From D towards DQG, one inequality at a time: 1,4-cyclohexadiene (C₆H₈), (4e, 4o)

The model geometry is D2h, with these bond lengths in Å: C1–C2, C4–C5 1.32; C1–C6, C2–C3, C3–C4, C5–C6 1.50; C1–H1, C2–H2, C4–H5, C5–H6 1.08; C3–H3, C3–H4, C6–H7, C6–H8 1.10. Angles: C4–C3–C2 113°, H3–C3–C2 110°, H2–C2–C3 116°. Dihedrals: C4–C3–C2–C1 0°, C6–C1–C2–C3 0°, H3–C3–C2–C1 about 123°, H2–C2–C3–C4 180°, H1–C1–C2–C3 180°. H is the Coulomb Hamiltonian of 4 electrons in the 4 natural orbitals of a ¹Ag CASSCF/6-31G solution, with 20 inner orbitals (6 ag, 1 b₂g, 3 b₃g, 5 b₁u, 4 b₂u, 1 b₃u) kept full. This finite model is defined by its integrals in double precision, and its lower bounds say nothing about the continuum.

Orbitals (D2h labels; main atomic weights):
1 (b₃u): π(C1–C2, C4–C5); C1/C2/C4/C5 2p 95%
2 (b₁g): π(C1–C2, C4–C5); C1/C2/C4/C5 2p 100%
3 (au): π*(C1–C2, C4–C5); C1/C2/C4/C5 2p 100%
4 (b₂g): π*(C1–C2, C4–C5); C1/C2/C4/C5 2p 94%

The determinant Φ with occupations |2200⟩ lies at −231.7427 hartree. E is H's lowest singlet eigenvalue, in millihartree (mEh) from there, and −E will be called the correlation energy. Starting from the D lower bound, how much does each short violated inequality of type Q or G buy?

Energy bounds are rounded outwards (lower ones down, upper ones up). The gaps and percentages that follow come from the printed numbers.

⟨H⟩ is linear in the one- and two-electron density matrices (the moments), so its minimum under conditions that every state obeys is a lower bound, here certified in interval arithmetic. The minimizing moments are called the optimum. With annihilators a, occupations n = a†a and their total N, ⟨B†B⟩ ≥ 0 for any linear combination B of monomials aa (D), a†a† (Q) or a†a (G). The moments are spin-invariant, and obey the sum rules ⟨X(N − 4)⟩ = ⟨XS_z⟩ = 0 for X = 1 or a†a.

Full CI (8 ¹Ag functions) gives a state Ψ with the leading weights |2200⟩ 0.916, |1111⟩ 0.041, |2020⟩ 0.013, |0220⟩ 0.0098, |0202⟩ 0.0096, |2002⟩ 0.0089 and occupations 1.917, 1.912, 0.090, 0.081. Ψ proves E ≤ −59.1350 and is numerically exact, so a lower bound's gap to that is its own slack. D gives E ≥ −533.0, a gap of 801% of the correlation energy, and DQG gives E ≥ −59.1903 (0.094%, in 0.03 s). Each step below finds a few monomials that expose a violation in the last optimum, imposes the condition on all their combinations (a small block of its matrix), and minimizes again. Progress is given as a share of the way from D to DQG. Moments are uncertified, and those of the D optimum include the occupations 1.992, 1.992, 0.008, 0.008.

Step 1. The optimum violates G on orbitals 1, 2 [π(C1–C2, C4–C5)]. Take B₁ = a†₁↑a₂↑ and B₂ = a†₂↓a₁↓.
rounded mean of | Ψ | D
B₁†B₁ = (1−n₁↑)n₂↑ = n₂↑ − n₁↑n₂↑ | 0.040 | 0.000
B₂†B₂ = n₁↓(1−n₂↓) = n₁↓ − n₁↓n₂↓ | 0.042 | 0.000
B₁†B₂ = a†₂↑a₁↑a†₂↓a₁↓ = a†₂↑a†₂↓a₁↓a₁↑ | 0.020 | −1.494
In the last column B₁ has a mean square of about zero, which by Cauchy–Schwarz leaves no room for such a cross term. For B = B₁ + B₂, ⟨B†B⟩ = 0.000 + 0.000 − 2×1.494 = −2.988, against 0.122 in Ψ. Then E ≥ −197.7, up by 335.3, and 71% of the way.

Step 2. The optimum violates G on orbital 2 [π(C1–C2, C4–C5)]. For B = a†₂↑a₂↓, B†B = (1−n₂↑)n₂↓ = n₂↓ − n₂↑n₂↓ has the mean 0.020 in Ψ, but −0.481 in that optimum. Then E ≥ −159.8, up by 37.9, and 79% of the way.

Step 3. The optimum violates G on orbitals 1, 2 [π(C1–C2, C4–C5)] and 3, 4 [π*(C1–C2, C4–C5)]. Take B₁ = a†₂↓a₃↓ and B₂ = a†₁↑a₄↑.
rounded mean of | Ψ | after step 2
B₁†B₁ = (1−n₂↓)n₃↓ = n₃↓ − n₂↓n₃↓ | 0.026 | 0.008
B₂†B₂ = (1−n₁↑)n₄↑ = n₄↑ − n₁↑n₄↑ | 0.022 | 0.008
B₁†B₂ = a†₃↓a₂↓a†₁↑a₄↑ = −a†₁↑a†₃↓a₄↑a₂↓ | 0.002 | −0.356
In the last column the cross term's size exceeds the Cauchy–Schwarz limit √(0.008×0.008) = 0.008. For B = B₁ + B₂, ⟨B†B⟩ = 0.008 + 0.008 − 2×0.356 = −0.696, against 0.052 in Ψ. Then E ≥ −129.0, up by 30.8, and 85% of the way.

Step 4. The optimum violates Q on orbitals 1, 2 [π(C1–C2, C4–C5)]. For B = a†₁↑a†₂↓, B†B = (1−n₁↑)(1−n₂↓) = 1 − n₁↑ − n₂↓ + n₁↑n₂↓ has the mean 0.022 in Ψ, but −0.257 in that optimum. Then E ≥ −100.3, up by 28.7, and 91% of the way.

Step 5. The optimum violates G on orbitals 1, 2 [π(C1–C2, C4–C5)]. Take B₁ = a†₂↑a₂↓ and B₂ = a†₁↑a₁↓.
rounded mean of | Ψ | after step 4
B₁†B₁ = (1−n₂↑)n₂↓ = n₂↓ − n₂↑n₂↓ | 0.020 | 0.000
B₂†B₂ = (1−n₁↑)n₁↓ = n₁↓ − n₁↑n₁↓ | 0.020 | −0.016
B₁†B₂ = a†₂↓a₂↑a†₁↑a₁↓ = a†₁↑a†₂↓a₂↑a₁↓ | −0.020 | 0.066
The last column's −0.016 for B₂ is already impossible, and the cross term makes it worse. For B = B₁ − B₂, ⟨B†B⟩ = 0.000 − 0.016 − 2×0.066 = −0.148, against 0.080 in Ψ. Then E ≥ −96.4, up by 3.9, and 92% of the way.

Step 6. The optimum violates G on orbitals 1, 2 [π(C1–C2, C4–C5)] and 3, 4 [π*(C1–C2, C4–C5)]. Take B₁ = a†₁↑a₂↑, B₂ = a†₂↓a₁↓ and B₃ = a†₃↑a₄↑.
rounded mean of | Ψ | after step 5
B₁†B₁ = (1−n₁↑)n₂↑ = n₂↑ − n₁↑n₂↑ | 0.040 | 0.095
B₂†B₂ = n₁↓(1−n₂↓) = n₁↓ − n₁↓n₂↓ | 0.042 | 0.092
B₃†B₃ = (1−n₃↑)n₄↑ = n₄↑ − n₃↑n₄↑ | 0.039 | 0.085
B₁†B₂ = a†₂↑a₁↑a†₂↓a₁↓ = a†₂↑a†₂↓a₁↓a₁↑ | 0.020 | −0.093
B₁†B₃ = a†₂↑a₁↑a†₃↑a₄↑ = a†₂↑a†₃↑a₄↑a₁↑ | −0.019 | −0.049
B₂†B₃ = a†₁↓a₂↓a†₃↑a₄↑ = a†₁↓a†₃↑a₄↑a₂↓ | −0.021 | −0.107
For B = B₁ + B₂ + B₃, the last column gives ⟨B†B⟩ = 0.095 + 0.092 + 0.085 − 2×0.093 − 2×0.049 − 2×0.107 = −0.226, against 0.081 in Ψ. Then E ≥ −87.6, up by 8.8, and 94% of the way.

Step 7. The optimum violates G on orbitals 3, 4 [π*(C1–C2, C4–C5)]. Take B₁ = a†₄↑a₃↓ and B₂ = a†₃↑a₄↓.
rounded mean of | Ψ | after step 6
B₁†B₁ = n₃↓(1−n₄↑) = n₃↓ − n₃↓n₄↑ | 0.023 | −0.007
B₂†B₂ = (1−n₃↑)n₄↓ = n₄↓ − n₃↑n₄↓ | 0.018 | −0.007
B₁†B₂ = a†₃↓a₄↑a†₃↑a₄↓ = −a†₃↑a†₃↓a₄↓a₄↑ | −0.020 | −0.036
The last column's −0.007 for B₁ is already impossible, and the cross term makes it worse. For B = B₁ + B₂, ⟨B†B⟩ = −0.007 − 0.007 − 2×0.036 = −0.086, against 0.001 in Ψ. Then E ≥ −85.7, up by 1.9, and 94% of the way.

Step 8. The optimum violates G on orbitals 1, 2 [π(C1–C2, C4–C5)] and 3, 4 [π*(C1–C2, C4–C5)]. Take B₁ = a†₃↓a₂↓, B₂ = a†₄↓a₁↓ and B₃ = a†₂↑a₃↑.
rounded mean of | Ψ | after step 7
B₁†B₁ = n₂↓(1−n₃↓) = n₂↓ − n₂↓n₃↓ | 0.937 | 0.889
B₂†B₂ = n₁↓(1−n₄↓) = n₁↓ − n₁↓n₄↓ | 0.940 | 0.885
B₃†B₃ = (1−n₂↑)n₃↑ = n₃↑ − n₂↑n₃↑ | 0.026 | 0.030
B₁†B₂ = a†₂↓a₃↓a†₄↓a₁↓ = −a†₂↓a†₄↓a₃↓a₁↓ | 0.022 | 0.015
B₁†B₃ = a†₂↓a₃↓a†₂↑a₃↑ = a†₂↑a†₂↓a₃↓a₃↑ | −0.113 | −0.186
B₂†B₃ = a†₁↓a₄↓a†₂↑a₃↑ = −a†₁↓a†₂↑a₄↓a₃↑ | −0.105 | −0.185
For B = B₁ + B₂ + 4B₃, the last column gives ⟨B†B⟩ = 0.889 + 0.885 + 16×0.030 + 2×0.015 − 8×0.186 − 8×0.185 = −0.684, against 0.593 in Ψ. Then E ≥ −84.0, up by 1.7, and 95% of the way.

Step 9. The optimum violates Q on orbitals 1, 2 [π(C1–C2, C4–C5)] and 3, 4 [π*(C1–C2, C4–C5)]. Take B₁ = a†₃↓a†₄↑ and B₂ = a†₁↑a†₂↓.
rounded mean of | Ψ | after step 8
B₁†B₁ = (1−n₃↓)(1−n₄↑) = 1 − n₃↓ − n₄↑ + n₃↓n₄↑ | 0.937 | 0.892
B₂†B₂ = (1−n₁↑)(1−n₂↓) = 1 − n₁↑ − n₂↓ + n₁↑n₂↓ | 0.022 | 0.011
B₁†B₂ = a₄↑a₃↓a†₁↑a†₂↓ = a†₁↑a†₂↓a₄↑a₃↓ | 0.105 | 0.181
In the last column the cross term's size exceeds the Cauchy–Schwarz limit √(0.892×0.011) = 0.099. For B = B₁ − 4B₂, ⟨B†B⟩ = 0.892 + 16×0.011 − 8×0.181 = −0.380, against 0.449 in Ψ. Then E ≥ −79.1, up by 4.9, and 96% of the way.

Step 10. The optimum violates Q on orbitals 1, 2 [π(C1–C2, C4–C5)] and 3 [π*(C1–C2, C4–C5)]. Take B₁ = a†₃↑a†₃↓, B₂ = a†₂↑a†₂↓ and B₃ = a†₁↑a†₁↓.
rounded mean of | Ψ | after step 9
B₁†B₁ = (1−n₃↑)(1−n₃↓) = 1 − n₃↑ − n₃↓ + n₃↑n₃↓ | 0.935 | 0.915
B₂†B₂ = (1−n₂↑)(1−n₂↓) = 1 − n₂↑ − n₂↓ + n₂↑n₂↓ | 0.024 | 0.047
B₃†B₃ = (1−n₁↑)(1−n₁↓) = 1 − n₁↑ − n₁↓ + n₁↑n₁↓ | 0.021 | 0.045
B₁†B₂ = a₃↓a₃↑a†₂↑a†₂↓ = a†₂↑a†₂↓a₃↓a₃↑ | −0.113 | −0.191
B₁†B₃ = a₃↓a₃↑a†₁↑a†₁↓ = a†₁↑a†₁↓a₃↓a₃↑ | −0.099 | −0.078
B₂†B₃ = a₂↓a₂↑a†₁↑a†₁↓ = a†₁↑a†₁↓a₂↓a₂↑ | 0.020 | −0.042
For B = B₁ + 3B₂ + 2B₃, the last column gives ⟨B†B⟩ = 0.915 + 9×0.047 + 4×0.045 − 6×0.191 − 4×0.078 − 12×0.042 = −0.444, against 0.401 in Ψ. Then E ≥ −77.4, up by 1.7, and 96% of the way.

Some later steps, taken in the same way:
step | type | the block's lowest eigenvalue | E ≥ | of the way | gap over −E
15 | G | −0.0022 | −75.0 | 97% | 27%
19 | Q | −0.000003 | −74.9 | 97% | 27%

At step 10, withdrawing the block of step 1, 2, 3, 4, 5, 6, 7, 8, 9 or 10 would cost under 0.1, under 0.1, under 0.1, under 0.1, 0.1, 7.1, 4.0, 4.1, 6.1 or 1.7 mEh. After step 19 the search finds nothing more to add. After step 19, the whole matrices still have an eigenvalue of −0.026 in Q and −0.092 in G.